H₄³⁺ as an irregular planar cluster, lowest π state: a lower bound from the local energy, built term by term

An electron moves around these fixed nuclei, with positions (x, y, z) in bohr:
  1: charge 1 at (−0.7, 1.6, 0)
  2: charge 1 at (0.6, −1.5, 0)
  3: charge 1 at (2.7, 0.3, 0)
  4: charge 1 at (−2.6, −0.4, 0)
E is the lowest level that is odd in z. In atomic units, without the constant repulsion between the nuclei, H = −∇²/2 + V, where V is the sum over the nuclei of −(charge)/(distance from the nucleus). The lowest such state is χ = z times a positive function, as it has no nodes beyond those that its symmetry forces. Since ∇²χ = 0, ∇²(χf) = χΔf, where Δf = ∇²f + 2∇χ·∇f/χ.
A variational calculation with many Gaussians gives E ≈ −0.9422 (computed). The task is to prove a lower bound without a basis set.

Terms that are alike share a coefficient, and are written as sums:
  Σ is over all the nuclei
  Σ_A is over nucleus 1
  Σ_B is over nucleus 2
  Σ_C is over nucleus 3
  Σ_D is over nucleus 4
  Σ_K is over the pair (1, 4), 2.8 apart
  Σ_L is over the pair (2, 3), 2.8 apart
  Σ_M is over the pair (1, 2), 3.4 apart
  Σ_O is over the pair (1, 3), 3.6 apart
  Σ_T is over the triple (1, 2, 4)
  Σ_U is over the triple (1, 2, 3)
Inside a sum, a, b and d are the electron's distances from the first, second and third nucleus. So |∇a| = 1 and Δa = 4/a, and c = ∇a·∇b is the cosine of the angle between the directions to the two nuclei. Also r² = x² + y² + z².

The local energy of φ = χ exp(−S) is
  W = Hφ/φ = V + ΔS/2 − |∇S|²/2.
For any state ψ of this symmetry, integration by parts gives ⟨ψ|H − W|ψ⟩ = ∫|∇ψ − ψ∇φ/φ|²/2 ≥ 0, so E ≥ inf W (Barta's inequality). Here S must be finite inside the region. It may have cusps, but no kink across a surface, which would add a delta function to W. W is concave in the coefficients of S, so optimizing them is a convex problem with one constraint for each configuration, and only a few constraints are active. Adding a multiple of f to S changes W at the rate Δf/2 − ∇S·∇f. It can raise the best bound by at most its coefficient times the sum of these rates, weighted by the active constraints' Lagrange multipliers. Limits are for ε → 0⁺. Where W diverges, the constraint is that its leading coefficient is not negative, and the rates are those of that coefficient. The rates use the printed coefficients. Multipliers and optimized values are only computed. The multipliers add up to 1, apart from those where W diverges, and negligible ones are left out. “Proved” means that W ≥ the bound was verified for all configurations by interval arithmetic on boxes, with 1/r as a coordinate far away, and with each pole bounded through its coefficient. Proved bounds are rounded down, and the gaps and their percentages come from the bounds and E as printed.

Start with S = α Σ_A(a) + β Σ_B(a) + γ Σ_C(a) + δ Σ_D(a), a product of orbitals on all the nuclei. W's poles at the nuclei must not be negative, so α ≥ 1/2, β ≥ 1/2, γ ≥ 1/2 and δ ≥ 1/2. But far away all the ∇a are parallel, so |∇S|² tends to at least 4, and the best bound is only −2. S needs each cusp only near its own nucleus.

Each new term comes from a scan of simple ones, with additive constants sized from the variational calculation. Every candidate in turn is added, with all the coefficients roughly optimized, and one is picked by how close its bound comes to the computed E, with a penalty for a long formula. The other candidates shown are sampled afterwards, favouring those that gain, but leaving out any that beat it or nearly tie. Pairs of the candidates shown are tried too, though some may be skipped. A pair is kept only if it looks clearly better than those tried that include the term picked and have no tiny coefficient. The search also tries dropping a term that it added earlier, or changing any additive constant in it. These tries are reported only when they are adopted.

Round 1. About 320 candidates are tried for a term ηf, including these:
  f = ln(Σ(exp(−0.4a))), for which, with m for the sum, ∇m = Σ((−0.4 exp(−0.4a))∇a), Δm = Σ((0.16 − 1.6/a) exp(−0.4a)) and Δf = Δm/m − |∇m|²/m².
  f = Σ_O(ln(a² + b²)), Δf = Σ_O(20/(a² + b²) − 4a²/(a² + b²)² − 4b²/(a² + b²)² − 8abc/(a² + b²)²).
  f = Σ_O(ln(5 + (a − b)²)), Δf = Σ_O(8(a − b)/(a(5 + (a − b)²)) − 8(a − b)/(b(5 + (a − b)²)) + 4(1 − c)/(5 + (a − b)²) + 8(a − b)²(c − 1)/(5 + (a − b)²)²).
  f = Σ_O(ln(20 + (a − b)²)), Δf = Σ_O(8(a − b)/(a(20 + (a − b)²)) − 8(a − b)/(b(20 + (a − b)²)) + 4(1 − c)/(20 + (a − b)²) + 8(a − b)²(c − 1)/(20 + (a − b)²)²).
  f = Σ_M(a/(2 + b)), Δf = Σ_M(4/(a(2 + b)) − 4a/(b(2 + b)²) − 2c/(2 + b)² + 2a/(2 + b)³).
  f = (x³ − 3xy²)/(2 + r²)³, Δf = −66x³/(2 + r²)⁴ + 198xy²/(2 + r²)⁴ + 48r²x³/(2 + r²)⁵ − 144r²xy²/(2 + r²)⁵.
With all the coefficients optimized again:
  f | best η | bound
  ln(Σ(exp(−0.4a))) | −2.0 | −0.962
  Σ_O(ln(a² + b²)) | no gain (meaning under about 1% of what is left to gain)
  Σ_O(ln(5 + (a − b)²)) | −0.46 | −1.428
  Σ_O(ln(20 + (a − b)²)) | −1.1 | −1.333
  Σ_M(a/(2 + b)) | −1.6 | −1.365
  (x³ − 3xy²)/(2 + r²)³ | no gain
Keep ln(Σ(exp(−0.4a))), so that S = α Σ_A(a) + β Σ_B(a) + γ Σ_C(a) + δ Σ_D(a) + η ln(Σ(exp(−0.4a))).
With η = −1.95, δ = 0.065, γ = 0.06, β = 0.134 and α = 0.125, E ≥ −0.9631 is proved, which leaves a gap of 0.021 to the computed E.

Round 2. About 260 candidates are tried for a term ζf, including these:
  f = Σ_K(a/(5 + b)), Δf = Σ_K(4/(a(5 + b)) − 4a/(b(5 + b)²) − 2c/(5 + b)² + 2a/(5 + b)³).
  f = Σ_O(ln(5 + (a − b)²)).
  f = Σ_U(1/(a + b + d)).
  f = Σ_O((a − b)²), Δf = Σ_O(20 − 8a/b − 8b/a − 4c).
  f = ln(Σ(a)), for which, with m for the sum, ∇m = Σ((1)∇a), Δm = Σ(4/a) and Δf = Δm/m − |∇m|²/m².
With all the coefficients optimized again:
  f | best ζ | bound
  Σ_K(a/(5 + b)) | −0.055 | −0.9621
  Σ_O(ln(5 + (a − b)²)) | no gain
  Σ_U(1/(a + b + d)) | 0.77 | −0.9579
  Σ_O((a − b)²) | no gain
  ln(Σ(a)) | −0.44 | −0.9539
Keep ln(Σ(a)), so that S = α Σ_A(a) + β Σ_B(a) + γ Σ_C(a) + δ Σ_D(a) + η ln(Σ(exp(−0.4a))) + ζ ln(Σ(a)).
With ζ = −0.43, η = −2.02, δ = 0.083, γ = 0.074, β = 0.177 and α = 0.165, E ≥ −0.9543 is proved, which leaves a gap of 0.012.
At the optimum, the active constraints are:
  (1) (0.2, 0, 1.6), 2.2 from nucleus 2: multiplier 0.61
  (2) (1.814, −3.373, 0), 2.2 from nucleus 2: multiplier 0.22
  (3) (−4.1, −0.3, 0), 1.5 from nucleus 4: multiplier 0.13
  (4) (4.1, 0.3, 0), 1.4 from nucleus 3: multiplier 0.04

Round 3. About 260 candidates are tried for a term κf, including these:
  f = y²/(5 + r²)², Δf = 2/(5 + r²)² − 36y²/(5 + r²)³ + 24r²y²/(5 + r²)⁴.
  f = ln(Σ(1/(5 + a)⁴)), for which, with m for the sum, ∇m = Σ((−4/(5 + a)⁵)∇a), Δm = Σ(20/(5 + a)⁶ − 16/(a(5 + a)⁵)) and Δf = Δm/m − |∇m|²/m².
  f = Σ_K(ln(2 + ab)), Δf = Σ_K(4a/(b(2 + ab)) + 4b/(a(2 + ab)) + 2c/(2 + ab) − a²/(2 + ab)² − b²/(2 + ab)² − 2abc/(2 + ab)²).
  f = Σ_T(abd/(a + b + d)²).
  f = Σ_M(ab/(a + b)), Δf = Σ_M(4a/(b(a + b)) + 4b/(a(a + b)) + 2c/(a + b) − 2a(3 + c)/(a + b)² − 2b(3 + c)/(a + b)² + 4ab(1 + c)/(a + b)³).
  f = z²/(20 + r²), Δf = 6/(20 + r²) − 18z²/(20 + r²)² + 8r²z²/(20 + r²)³.
  f = y²/√(20 + r²), Δf = −9y²/((20 + r²)√(20 + r²)) + 3r²y²/((20 + r²)²√(20 + r²)) + 2/√(20 + r²).
With all the coefficients optimized again:
  f | rates at (1), (2), (3), (4) | weighted sum | best κ | bound
  y²/(5 + r²)² | 0.017, −0.0030, 0.0021, 0.0021 | 0.010 | 0.42 | −0.9510
  ln(Σ(1/(5 + a)⁴)) | −0.054, 0.21, 0.073, 0.032 | 0.024 | 0.15 | −0.9518
  Σ_K(ln(2 + ab)) | 0.093, −0.26, −0.13, −0.28 | −0.029 | −0.018 | −0.9537
  Σ_T(abd/(a + b + d)²) | 0.0057, −0.048, −0.0030, −0.080 | −0.011 | −0.13 | −0.9531
  Σ_M(ab/(a + b)) | 0.069, −0.20, −0.32, −0.33 | −0.057 | −0.13 | −0.9505
  z²/(20 + r²) | −0.00015, 0.087, 0.081, 0.081 | 0.033 | 0.057 | −0.9528
  y²/√(20 + r²) | 0.21, −0.96, 0.16, 0.16 | −0.056 | no gain
Keep Σ_M(ab/(a + b)), so that S = α Σ_A(a) + β Σ_B(a) + γ Σ_C(a) + δ Σ_D(a) + η ln(Σ(exp(−0.4a))) + ζ ln(Σ(a)) + κ Σ_M(ab/(a + b)).
With κ = −0.13, ζ = −0.5, η = −2.22, δ = 0.047, γ = 0.04, β = 0.212 and α = 0.1975, E ≥ −0.9509 is proved, which leaves a gap of 0.0087.
At the optimum, the active constraints are:
  (1) (0.3, −0.2, 2.4), 2.7 from nucleus 2: multiplier 0.47
  (2) (−2.1, 2.8, 0), 1.8 from nucleus 1: multiplier 0.19
  (3) (1.9, −2.9, 0), 1.9 from nucleus 2: multiplier 0.18
  (4) (−1.295, 0.165, 0), 1.4 from nucleus 4: multiplier 0.16

Round 4. About 250 candidates are tried for a term νf, including these:
  f = Σ_A(1/(20 + a²)), Δf = Σ_A(8a²/(20 + a²)³ − 10/(20 + a²)²).
  f = Σ_L(1/(20 + ab)), Δf = Σ_L(−4a/(b(20 + ab)²) − 4b/(a(20 + ab)²) − 2c/(20 + ab)² + 2a²/(20 + ab)³ + 2b²/(20 + ab)³ + 4abc/(20 + ab)³).
  f = ln(Σ(1/(1 + a)²)), for which, with m for the sum, ∇m = Σ((−2/(1 + a)³)∇a), Δm = Σ(6/(1 + a)⁴ − 8/(a(1 + a)³)) and Δf = Δm/m − |∇m|²/m².
  f = ln(Σ(1/(5 + a)⁴)).
  f = xy/(20 + r²)², Δf = 24r²xy/(20 + r²)⁴ − 36xy/(20 + r²)³.
With all the coefficients optimized again:
  f | rates at (1), (2), (3), (4) | weighted sum | best ν | bound
  Σ_A(1/(20 + a²)) | 0.00099, −0.0011, 0.0038, −0.0085 | −0.00042 | −1.0 | −0.9504
  Σ_L(1/(20 + ab)) | 0.00063, 0.0035, 0.00084, −0.0030 | 0.00063 | 1.1 | −0.9503
  ln(Σ(1/(1 + a)²)) | 0.13, 0.17, 0.18, −0.50 | 0.046 | 0.012 | −0.9501
  ln(Σ(1/(5 + a)⁴)) | 0.105, 0.120, 0.134, −0.481 | 0.019 | 0.087 | −0.9493
  xy/(20 + r²)² | 0.000058, 0.0031, 0.0030, 0.00036 | 0.0012 | 2.7 | −0.9482
Keep xy/(20 + r²)², so that S = α Σ_A(a) + β Σ_B(a) + γ Σ_C(a) + δ Σ_D(a) + η ln(Σ(exp(−0.4a))) + ζ ln(Σ(a)) + κ Σ_M(ab/(a + b)) + νxy/(20 + r²)².
With ν = 3, κ = −0.11, ζ = −0.49, η = −2.116, δ = 0.063, γ = 0.057, β = 0.21 and α = 0.1967, E ≥ −0.9484 is proved, which leaves a gap of 0.0062.
At the optimum, the active constraints are:
  (1) (−0.13, −0.17, 2.34), 2.8 from nucleus 2: multiplier 0.6
  (2) (0.702, −3.537, 0), 2.0 from nucleus 2: multiplier 0.17
  (3) (1.1, 0.1, 0), 1.6 from nucleus 3: multiplier 0.13
  (4) (−4, −0.6, 0), 1.4 from nucleus 4: multiplier 0.1
  (5) (ε − 0.7, 1.6, 0), on nucleus 1: εW → 2α − 0.438η + 0.205ζ + 2κ − 1 (to three digits), multiplier 0.03

Round 5. About 250 candidates are tried for a term τf, including these:
  f = x/(5 + r²), Δf = 8r²x/(5 + r²)³ − 14x/(5 + r²)².
  f = x²/(2 + r²)², Δf = 2/(2 + r²)² − 36x²/(2 + r²)³ + 24r²x²/(2 + r²)⁴.
  f = y²/(5 + r²)².
  f = x²/(20 + r²)², Δf = 2/(20 + r²)² − 36x²/(20 + r²)³ + 24r²x²/(20 + r²)⁴.
With all the coefficients optimized again:
  f | rates at (1), (2), (3), (4), (5) | weighted sum | best τ | bound
  x/(5 + r²) | 0.0030, 0.00091, −0.20, 0.0058, 0 | −0.023 | −0.012 | −0.9481
  x²/(2 + r²)² | 0.018, 0.0048, −0.40, 0.0054, 0 | −0.040 | −0.039 | −0.9476
  y²/(5 + r²)² | 0.0088, −0.0068, 0.024, 0.0020, 0 | 0.0074 | 0.17 | −0.9475
  x²/(20 + r²)² | 0.0015, 0.00078, −0.00091, −0.0041, 0 | 0.00050 | 2.1 | −0.9477
Keep y²/(5 + r²)², so that S = α Σ_A(a) + β Σ_B(a) + γ Σ_C(a) + δ Σ_D(a) + η ln(Σ(exp(−0.4a))) + ζ ln(Σ(a)) + κ Σ_M(ab/(a + b)) + νxy/(20 + r²)² + τy²/(5 + r²)².
With τ = 0.17, ν = 2.4, κ = −0.12, ζ = −0.47, η = −2.14, δ = 0.05, γ = 0.044, β = 0.216 and α = 0.201, E ≥ −0.9477 is proved, which leaves a gap of 0.0055.

Round 6. About 250 candidates are tried for a term ξf, including these:
  f = y²/(2 + r²)², Δf = 2/(2 + r²)² − 36y²/(2 + r²)³ + 24r²y²/(2 + r²)⁴.
  f = y²/(20 + r²)², Δf = 2/(20 + r²)² − 36y²/(20 + r²)³ + 24r²y²/(20 + r²)⁴.
  f = x²/(2 + r²)².
  f = Σ_O(ab/(2 + a + b)), Δf = Σ_O(4a/(b(2 + a + b)) + 4b/(a(2 + a + b)) + 2c/(2 + a + b) − 2a(3 + c)/(2 + a + b)² − 2b(3 + c)/(2 + a + b)² + 4ab(1 + c)/(2 + a + b)³).
  f = z²/(2 + r²)², Δf = 6/(2 + r²)² − 36z²/(2 + r²)³ + 24r²z²/(2 + r²)⁴.
  f = ln(Σ(1/(30 + a²))), for which, with m for the sum, ∇m = Σ((−2a/(30 + a²)²)∇a), Δm = Σ(8a²/(30 + a²)³ − 10/(30 + a²)²) and Δf = Δm/m − |∇m|²/m².
With all the coefficients optimized again:
  f | best ξ | bound
  y²/(2 + r²)² | 0.019 | −0.9474
  y²/(20 + r²)² | −0.74 | −0.9469
  x²/(2 + r²)² | −0.076 | −0.9462
  Σ_O(ab/(2 + a + b)) | −0.028 | −0.9473
  z²/(2 + r²)² | 0.038 | −0.9469
  ln(Σ(1/(30 + a²))) | −0.26 | −0.9473
Keep x²/(2 + r²)², so that S = α Σ_A(a) + β Σ_B(a) + γ Σ_C(a) + δ Σ_D(a) + η ln(Σ(exp(−0.4a))) + ζ ln(Σ(a)) + κ Σ_M(ab/(a + b)) + νxy/(20 + r²)² + τy²/(5 + r²)² + ξx²/(2 + r²)².
With ξ = −0.08, τ = 0.2, ν = 1.7, κ = −0.136, ζ = −0.58, η = −2.18, δ = 0.043, γ = 0.038, β = 0.2323 and α = 0.2178, E ≥ −0.9463 is proved, which leaves a gap of 0.0041.

In all, S = 0.2178 Σ_A(a) + 0.2323 Σ_B(a) + 0.038 Σ_C(a) + 0.043 Σ_D(a) − 2.18 ln(Σ(exp(−0.4a))) − 0.58 ln(Σ(a)) − 0.136 Σ_M(ab/(a + b)) + 1.7xy/(20 + r²)² + 0.2y²/(5 + r²)² − 0.08x²/(2 + r²)²
gives E ≥ −0.9463. The gap is 0.44% of the binding energy, −E.